Intensity-dependent Rabi model: which of two sectors lies lower

A doublet (σz = ±1, σ₊ = σ₋† = |↑⟩⟨↓|) couples to an untruncated oscillator a. In units of a's quantum,
H = a†a + 0.5σz + 0.25(a√(a†a) + √(a†a)a†)(σ₊ + σ₋).
E₁ is the lowest energy among the states that H connects to |0,↓⟩ (no quanta), and E₂ the same for |0,↑⟩. Enclose E₂ − E₁.

Bounds, which may include a small safety margin, are rounded outwards (lower ones down, upper ones up), and pivots are rounded down. Gaps come from the printed numbers.

First sector. a√(a†a)σ₊ annihilates |0,↓⟩, and √(a†a)a†σ₊ and √(a†a)a†σ₋ alternately generate |0,↓⟩, |1,↑⟩, |2,↓⟩, |3,↑⟩, |4,↓⟩, …. In this chain d(n) = ⟨n|H|n⟩ and β(n) = ⟨n−1|H|n⟩², counting sites from 0.
|2j,↓⟩: d(2j) = 2j − 0.5, β(2j) = 0.0625(2j)².
|2j+1,↑⟩: d(2j+1) = (2j+1) + 0.5 = 2j + 1.5, β(2j+1) = 0.0625(2j+1)².
Thus d = −0.5, 1.5, 1.5, 3.5, 3.5, 5.5, 5.5, 7.5, … and β = 0, 0.0625, 0.25, 0.5625, 1, 1.5625, 2.25, 3.0625, ….

Second sector. a√(a†a)σ₋ annihilates |0,↑⟩, and √(a†a)a†σ₋ and √(a†a)a†σ₊ alternately generate |0,↑⟩, |1,↓⟩, |2,↑⟩, |3,↓⟩, |4,↑⟩, ….
|2j,↑⟩: d(2j) = 2j + 0.5, β(2j) = 0.0625(2j)².
|2j+1,↓⟩: d(2j+1) = (2j+1) − 0.5 = 2j + 0.5, β(2j+1) = 0.0625(2j+1)².
Thus d = 0.5, 0.5, 2.5, 2.5, 4.5, 4.5, 6.5, 6.5, … and β = 0, 0.0625, 0.25, 0.5625, 1, 1.5625, 2.25, 3.0625, ….

In the first sector, ψ = (20, −3, 1) has Σψ² = 410 and Σdψ² = −200 + 13.5 + 1.5 = −185, and the links subtract 2(60√0.0625 + 3√0.25) ≥ 33, so ⟨H⟩ ≤ (−185 − 33)/410 ≤ −0.531. For any weight q > 0, a link can lower the energy by at most qψ(n)² + (β/q)ψ(n−1)², by a completed square. So H ≥ diag R, with R(n) = d(n) − q(n) − β(n+1)/q(n+1) and q(0) = 0. In the second sector, q(2j) = 0.625(2j) and q(2j+1) = 0.625(2j+1) give
R(2j) = 2j + 0.5 − 0.625(2j) − 0.1(2j+1) = 0.55j + 0.4,
R(2j+1) = 2j + 0.5 − 0.625(2j+1) − 0.1(2j+2) = 0.55j − 0.325.
Beyond site 3, R(n) ≥ R(5) = 0.775 ≥ x = 0.18, so there the pivots of H − x, eliminated inwards by p(n) = d(n) − x − β(n+1)/p(n+1), are at least q(n). From q(4) = 2.5, rounding down:
p(3): 2.32 − 1/2.5 → 1.92
p(2): 2.32 − 0.5625/1.92 → 2.027
p(1): 0.32 − 0.25/2.027 → 0.196
p(0): 0.32 − 0.0625/0.196 → 0.001
All are positive, so E₂ ≥ 0.18 > −0.531 ≥ E₁.

Conversely, for E₂, ψ = (16, −20, 5, −2) has Σψ² = 685 and Σdψ² = 128 + 200 + 62.5 + 10 = 400.5, and the links subtract 2(320√0.0625 + 100√0.25 + 10√0.5625) ≥ 275, so ⟨H⟩ ≤ (400.5 − 275)/685 ≤ 0.184. For E₁, q(2j) = 0.625(2j) and q(2j+1) = 0.625(2j+1) give
R(2j) = 2j − 0.5 − 0.625(2j) − 0.1(2j+1) = 0.55j − 0.6,
R(2j+1) = 2j + 1.5 − 0.625(2j+1) − 0.1(2j+2) = 0.55j + 0.675.
Beyond site 3, R(n) ≥ R(4) = 0.5 ≥ x = −0.534, and from q(4) = 2.5:
p(3): 4.034 − 1/2.5 → 3.634
p(2): 2.034 − 0.5625/3.634 → 1.879
p(1): 2.034 − 0.25/1.879 → 1.9
p(0): 0.034 − 0.0625/1.9 → 0.001
Hence 0.711 ≤ E₂ − E₁ ≤ 0.184 + 0.534 = 0.718.

With more digits, and the two gaps' sum relative to the splitting of about 0.714:
last site kept | E₁ | E₂ | both gaps/splitting | decided | time
1 | [−0.5341, −0.5307] | [0.13, 0.26] | 0.19 | yes | 6 ms
2 | [−0.53309, −0.53272] | [0.1805, 0.1901] | 0.014 | yes | 7 ms
3 | [−0.532899, −0.532880] | [0.1808, 0.1826] | 0.0025 | yes | 7 ms
4 | [−0.5328927, −0.5328910] | [0.18151, 0.18166] | 2.1e-4 | yes | 8 ms
5 | [−0.532891932, −0.532891835] | [0.181535, 0.181554] | 2.7e-5 | yes | 8 ms
So 0.714426 ≤ E₂ − E₁ ≤ 0.714446 from the last row, against 1 without the coupling. The last row's upper states have ⟨a†a⟩ ≈ 0.0195 and ⟨σz⟩ ≈ −0.966, against ⟨a†a⟩ ≈ 0.680 and ⟨σz⟩ ≈ −0.197 (uncertified).

With the couplings scaled by λ:
λ | E₂ − E₁
0.25 | [0.935, 0.936]
0.5 | [0.866, 0.867]
0.75 | [0.793, 0.794]
1 | [0.714, 0.715]
1.25 | [0.627, 0.628]
1.5 | [0.528, 0.529]